Blume–Emery–Griffiths model on the triangular lattice, with J₁, J₂, J₃, K₁, h and D

The infinite triangular lattice consists of the integer points (x, y), with metric R² = x² + xy + y². Each site has a spin S = 0 or ±1, and H = Σ J SᵢSⱼ + Σ K Sᵢ²Sⱼ² + Σ D Sᵢ² − Σ h Sᵢ, counting each pair once, with couplings labelled by symmetry class.

class | R² | example | pairs per site
1 | 1 | (0,0) to (1,0) | 3
2 | 3 | (0,0) to (1,1) | 3
3 | 4 | (0,0) to (2,0) | 3

Bound the ground-state energy per site, E₀, for (J₁, J₂, J₃, K₁, h, D) = (3, 1, −1, 3, 1, 1), (12, 3, 1, −12, 30, 40) and (5, 3, 2, −5, 49, −4).

With spatial averages M = ⟨S⟩, Q = ⟨S²⟩, C = ⟨SᵢSⱼ⟩ and X = ⟨Sᵢ²Sⱼ²⟩, the energy per site is E = 3J₁C₁ + 3J₂C₂ + 3J₃C₃ + 3K₁X₁ − hM + DQ. An inequality that holds in every state of a small cluster can be averaged over all the cluster's symmetry images. That makes it a linear constraint on these moments in any configuration, periodic or not. Below, a, b, c, … are the values on a cluster's sites, in order, and brackets give the classes of their pairs. Each step adds a constraint that the last optimum violates, and minimizes E again. The steps were picked from a wider search, with the final certificate known.

For (3, 1, −1, 3, 1, 1), E = −M + Q + 9C₁ + 3C₂ − 3C₃ + 9X₁. Term by term, E ≥ −16 at the moments (M, Q, C₁, C₂, C₃, X₁) = (1, 0, −1, −1, 1, 0).
On the site a (0,0), the integer N = a has ⟨N⟩ = M and ⟨N²⟩ = Q, so N(N−1) ≥ 0 gives L₁ = −M + Q ≥ 0. It was −1 at the last optimum; now linear programming gives E ≥ −15 at (1, 1, −1, −1, 1, 0).
On (0,0), (1,1) [in class 2], (a+b)(a+b−1) ≥ 0 gives L₂ = −M + Q + C₂ ≥ 0. It was −1; now E ≥ −14 at (0, 1, −1, −1, 1, 0).
On (0,0), (1,0) [in class 1], ab + a²b² ≥ 0 in all 3² states, so L₃ = C₁ + X₁ ≥ 0. It was −1; now E ≥ −5 at (0, 1, −1, −1, 1, 1).
On the centred triangle a (1,−1), b (−1,0), c (0,0), d (0,1) [ac, bc, cd in class 1; ab, ad, bd in 2], N = a+b+c+d has ⟨N⟩ = 4M and ⟨N²⟩ = 4Q + 6C₁ + 6C₂, so N(N+1) ≥ 0 gives L₄ = 2M + 2Q + 3C₁ + 3C₂ ≥ 0. It was −4; now E ≥ −23/5 at (1/5, 1, 0, −4/5, 1, 0).
On (0,0), (1,0), (0,1) [all pairs in class 1], −a² − b² − c² + a²b² + a²c² + b²c² ≥ −1 in all 3³ states, so L₅ = 1 − 3Q + 3X₁ ≥ 0. It was −2; now E ≥ −19/5 at (3/5, 1, −2/3, −2/5, 1, 2/3).
On the rhombus a (0,0), b (1,0), c (0,1), d (1,1) [ab, ac, bc, bd, cd in 1; ad in 2], N = a+b+c+d has ⟨N⟩ = 4M and ⟨N²⟩ = 4Q + 10C₁ + 2C₂, so N(N−1) ≥ 0 gives L₆ = −2M + 2Q + 5C₁ + C₂ ≥ 0. It was −44/15; now E ≥ −32/9 at (1/9, 7/18, −1/18, −5/18, 1, 1/18).
On (0,0), (2,0) [in class 3], (a−b)(a−b−1) ≥ 0 gives L₇ = Q − C₃ ≥ 0. It was −11/18; now E ≥ −31/18 at (1/9, 7/18, −1/18, −5/18, 7/18, 1/18).
On (0,0), (2,0), (0,1) [ac in 1; bc in 2; ab in 3], a² + b² − 2ab − ac + bc ≥ 0 in all 3³ states, so L₈ = 2Q − C₁ + C₂ − 2C₃ ≥ 0. It was −2/9; now E ≥ −3/2 at (0, 1/2, −1/6, −1/6, 1/2, 1/6).
The certificate is E + 3/2 = (9/2)L₃ + (3/8)L₄ + (3/2)L₅ + (7/8)L₆ + L₇ + L₈, in which no term is negative. From above, a search of periodic cells suggests S = −1 at (0,0); S = +1 at (1,0); otherwise S = 0, with periods (2,0), (0,2) (4-site 2×2 cell). Per cell SᵢSⱼ sums to −2 over 12, −2 over 12 and 6 over 12 pairs, which matches the optimum, so E₀ = −3/2.
Relative to the ordering energy (a uniformly random configuration’s energy minus this one’s), 14/3 + 3/2 = 37/6, the gap went 235%, 219%, 203%, 57%, 50%, 37%, 33%, 3.6%, 0, and dropping one constraint reopens it to 22% (L₃), 26% (L₄), 34% (L₅), 37% (L₆), 4.1% (L₇) or 3.6% (L₈). For general couplings the multipliers are (9J₃ + 9K₁ + 3D − 3J₁ − 3J₂)/2 on L₃, (3J₁ + 3J₂ − 3J₃ − 3K₁ − 2h − D)/8 on L₄, (J₁ + J₂ − 3J₃ − K₁ − D)/2 on L₅, (3J₁ + 3J₂ − 3J₃ − 3K₁ + 2h − D)/8 on L₆, 3J₁ − 3J₂ − 6J₃ − 3K₁ − h − D on L₇ and (3J₂ + 3J₃ + 3K₁ + h + D − 3J₁)/2 on L₈. Varying h alone, the proof holds for −1 ≤ h ≤ 2.

For (12, 3, 1, −12, 30, 40), E = −30M + 40Q + 36C₁ + 9C₂ + 3C₃ − 36X₁. With L₁ to L₈, E ≥ −39 at (0, 0, 0, 0, −1, 1).
On the sites of L₃, a² + b² − 2a²b² ≥ 0 in all 3² states, so L₉ = Q − X₁ ≥ 0. It was −1; now E ≥ −29 at (1, 1, 0, 0, −1, 1).
On the rhombus a (0,0), b (1,0), c (0,1), d (1,1), add these lines, whose means follow the arrows:
  −2(a + b + c + d) → −8M
  2(a² + b² + c² + d²) → 8Q
  2(ab + ac + bc + bd + cd) → 10C₁
  2ad → 2C₂
  −(a²b² + a²c² + b²d² + c²d²) → −4X₁
Over 3⁴ states the least sum is 0, so L₁₀ = −4M + 4Q + 5C₁ + C₂ − 2X₁ ≥ 0. It was −2; now E ≥ −256/17 at (4/17, 1, −1/17, −13/17, −1, 1).
On a (0,0), b (1,0), c (2,0), d (0,1), e (1,1), f (0,2), add:
  −2(a + b + c + d + e + f) → −12M
  2(a² + b² + c² + d² + e² + f²) → 12Q
  2(ab + ad + bc + bd + be + ce + de + df + ef) → 18C₁
  2(ae + bf + cd) → 6C₂
  2(ac + af + cf) → 6C₃
  −(a²b² + a²d² + b²c² + c²e² + d²f² + e²f²) → −6X₁
Over 3⁶ states the least sum is 0, so L₁₁ = −2M + 2Q + 3C₁ + C₂ + C₃ − X₁ ≥ 0. It was −24/17; now E ≥ −61/5 at (1, 1, 2/5, 0, −1/5, 1).
On the centred hexagon a (1,0), b (2,0), c (0,1), d (1,1), e (2,1), f (0,2), g (1,2) [ab, ac, ad, bd, be, cd, cf, de, df, dg, eg, fg in 1; ae, af, bc, bg, cg, ef in 2; ag, bf, ce in 3], N = a+b+c+2d+e+f+g has ⟨N⟩ = 8M and ⟨N²⟩ = 10Q + 36C₁ + 12C₂ + 6C₃, so (N−2)(N−3) ≥ 0 gives L₁₂ = 3 − 20M + 5Q + 18C₁ + 6C₂ + 3C₃ ≥ 0. It was −27/5; now E ≥ −187/18 at (1/9, 1, −11/54, −29/54, 10/27, 1).
On the sites of L₁₂, N = a+b+c+2d+e+f+g has ⟨N⟩ = 8M and ⟨N²⟩ = 10Q + 36C₁ + 12C₂ + 6C₃, so (N−1)(N−2) ≥ 0 gives L₁₃ = 1 − 12M + 5Q + 18C₁ + 6C₂ + 3C₃ ≥ 0. It was −10/9; now E ≥ −41/4 at (1/4, 1, −1/4, 1/4, 0, 1).
The certificate is E + 41/4 = (33/2)L₉ + (9/2)L₁₀ + (3/2)L₁₁ + (3/8)L₁₂ + (1/8)L₁₃ + 9(1 − X₁). Take S = −1 at (0,0), (3,0), (1,1), (1,2), (3,2), (2,3); otherwise S = +1, with periods (4,0), (0,4) (16-site 4×4 cell). Per cell SᵢSⱼ sums to −12 over 48, 12 over 48 and 0 over 48 pairs, which matches the optimum, so E₀ = −41/4.
Relative to the ordering energy, 32/3 + 41/4 = 251/12, the gap went 137%, 90%, 23%, 9.3%, 0.66%, 0, and dropping one constraint reopens it to 57% (L₉), 14% (L₁₀), 2.2% (L₁₁), 9.3% (L₁₂) or 0.66% (L₁₃). The simpler choice of S = −1 where x − y ≡ 0 mod 3; otherwise S = +1 (3-site √3×√3 cell) has moments (1/3, 1, −1/3, 1, −1/3, 1), so the certificate's nonzero terms are L₁₂ = 1/3 and L₁₃ = 1, and it lies (3/8)·(1/3) + (1/8)·1 = 1/4 above the lower bound.

For (5, 3, 2, −5, 49, −4), E = −49M − 4Q + 15C₁ + 9C₂ + 6C₃ − 15X₁. With L₁ to L₁₃, E ≥ −123/2 at (1, 1, 5/6, 0, −1, 1).
On the sites of L₃, (a+b−1)(a+b−2) ≥ 0 gives L₁₄ = 1 − 3M + Q + C₁ ≥ 0. It was −1/6; now E ≥ −475/8 at (37/40, 1, 31/40, −3/40, −1, 1).
On the sites of L₇, (a+b)(a+b−1) ≥ 0 gives L₁₅ = −M + Q + C₃ ≥ 0. It was −37/40; now E ≥ −2345/43 at (37/43, 1, 25/43, −6/43, −6/43, 1).
On the sites of L₃, −a − b + a² + b² + ab − a²b² ≥ 0 in all 3² states, so L₁₆ = −2M + 2Q + C₁ − X₁ ≥ 0. It was −6/43; now E ≥ −53 at (1, 1, 1, 0, 0, 1).
On the sites of L₇, −a − b + ab ≥ −1 in all 3² states, so L₁₇ = 1 − 2M + C₃ ≥ 0. It was −1; now E ≥ −667/14 at (19/28, 1, 5/14, −9/28, 5/14, 1).
On the sites of L₁₂, N = a+b+c+d+e+f+g has ⟨N⟩ = 7M and ⟨N²⟩ = 7Q + 24C₁ + 12C₂ + 6C₃, so (N−4)(N−5) ≥ 0 gives L₁₈ = 20 − 63M + 7Q + 24C₁ + 12C₂ + 6C₃ ≥ 0. It was −249/28; now E ≥ −1564/37 at (27/37, 1, 30/37, −10/37, 17/37, 1).
On the sites of L₂, −a − b + ab ≥ −1 in all 3² states, so L₁₉ = 1 − 2M + C₂ ≥ 0. It was −27/37; now E ≥ −288/7 at (5/7, 1, 3/7, 3/7, 3/7, 1).
The certificate is E + 288/7 = (17/7)L₁₆ + (20/7)L₁₇ + (11/21)L₁₈ + (19/7)L₁₉ + (263/21)(1 − Q) + (88/7)(1 − X₁). Take S = −1 where 2x − y ≡ 0 mod 7; otherwise S = +1 (7-site √7×√7 cell). Per cell SᵢSⱼ sums to 9 over 21, 9 over 21 and 9 over 21 pairs, which matches the optimum, so E₀ = −288/7.
Relative to the ordering energy, −28/3 + 288/7 = 668/21, the gap went 64%, 57%, 42%, 37%, 20%, 3.5%, 0, and dropping one constraint reopens it to 1.0% (L₁₆), 9.0% (L₁₇), 5.4% (L₁₈) or 3.5% (L₁₉). The simpler choice of S = −1 where x − y ≡ 0 mod 5; otherwise S = +1 (5-site cell) has moments (3/5, 1, 1/5, 7/15, 1/5, 1), so the certificate's nonzero terms are L₁₈ = 4/5 and L₁₉ = 4/15, and it lies (11/21)·(4/5) + (19/7)·(4/15) = 8/7 above the lower bound.

The searches whose results were kept took 0.4 s.